Casimir inequalities for the spin-(½, 2, 2) Heisenberg twisted AB₂ chain

Each cell n ∈ ℤ has spins aₙ, bₙ and cₙ of lengths ½, 2 and 2 (ħ = 1), and

H = Σₙ [aₙ·bₙ + cₙ·aₙ₊₁ + 2 (aₙ·cₙ + bₙ·aₙ₊₁)].

Bound the ground-state energy per cell, e, in exact rationals by adding angular momenta.

Bounds and percentage ranges are rounded outwards (lower ends down, upper ends up), but a fraction's decimal after ≈ is rounded to the nearest. The gap and percentages come from the printed bounds.

Averaged over n, let x = ⟨aₙ·bₙ + cₙ·aₙ₊₁⟩/2 and y = ⟨aₙ·cₙ + bₙ·aₙ₊₁⟩/2, so that e = 2x + 4y. A block here is two groups of spins, with one coupling inside each and one between them. The pairs in a group of total length A add up to [A(A + 1) − Σs(s + 1)]/2, and groups of lengths A ≥ B have a scalar product in [−B(A + 1), AB]. A block's lowest level, averaged over its images under the lattice's symmetries, is a linear inequality on the means, and a linear program combines these.

Single bonds give x ≥ −3/2 and y ≥ −3/2, so e ≥ −3 − 6 = −9.

Blocks of three spins:
- a₁·(b₁ + c₁) ≥ −½×(4 + 1), so x + y ≥ −5/2 (the last optimum had −3).
- a₂·(b₁ + c₂) ≥ −½×(4 + 1), so y ≥ −5/4 (was −3/2).
Then e = 2(x + y) + 2y ≥ −5 − 5/2 = −15/2 = −7.5. An optimal point is x = −5/4, y = −5/4.

Blocks of four spins:
- a₂·(b₁ + c₁ + c₂) ≥ −½×(6 + 1), so x + 2y ≥ −7/2 (was −15/4).
Then e = 2(x + 2y) ≥ −7. An optimal point is x = −7/6, y = −7/6. Such blocks of five or six gain nothing in x and y alone.

All two-group blocks of up to six among seven consecutive spins (ordered a₁, b₁, c₁, a₂, …), with 12 unknowns, stay at −7.

From above, take products of blocks in which two groups at full length are coupled to their least total spin. The projection theorem gives the moments, and a bond between blocks has their product. Periods of 1, 2 and 3 cells were searched.
- Single spins, repeated every cell: point a₁ up and b₁, c₁ down. Then x = −1 and y = −1, so e ≤ −6.
- Pairs: nothing lower was found.
- Up to five spins, repeated every cell: couple b₁ + c₂ (spin 4) with a₂ to total spin 7/2, pointing up, so that, for example, ⟨b₁·a₂⟩ = −5/4, ⟨bᶻ₁⟩ = 35/18 and ⟨aᶻ₂⟩ = −7/18. Then x = −245/324 and y = −5/4, so e ≤ −1055/162 ≈ −6.5123.

Numerically, locally translation-invariant density matrices on 7 spins certify e ≥ −6.834 (2 s for the best cluster tried), and a matrix-product state of bond dimension 16 certifies e ≤ −6.817 (2 s). The gap between the rational bounds −7 and −1055/162 is 0.488, about 7.2% of |e| ≈ 6.817. By the numerical bounds, the rational lower bound's own error is 34 to 38% of that gap.

The matrix-product state has x = −1.018 and y = −1.195 (uncertified).

With coupling J on the y bonds, e = 2x + 2Jy. Other blocks then matter too:
- a₂·(c₁ + b₂) ≥ −½×(4 + 1), so x ≥ −5/4.
- a₂·(b₁ + c₁ + b₂) ≥ −½×(6 + 1), so 2x + y ≥ −7/2.
- a₂·(b₁ + c₁ + b₂ + c₂) ≥ −½×(8 + 1), so x + y ≥ −9/4.

J | optimal x, y | e ≥
0 to 1 | −5/4, −1 | −5/2 − 2J
1 to 4 | −1, −5/4 | −2 − (5/2)J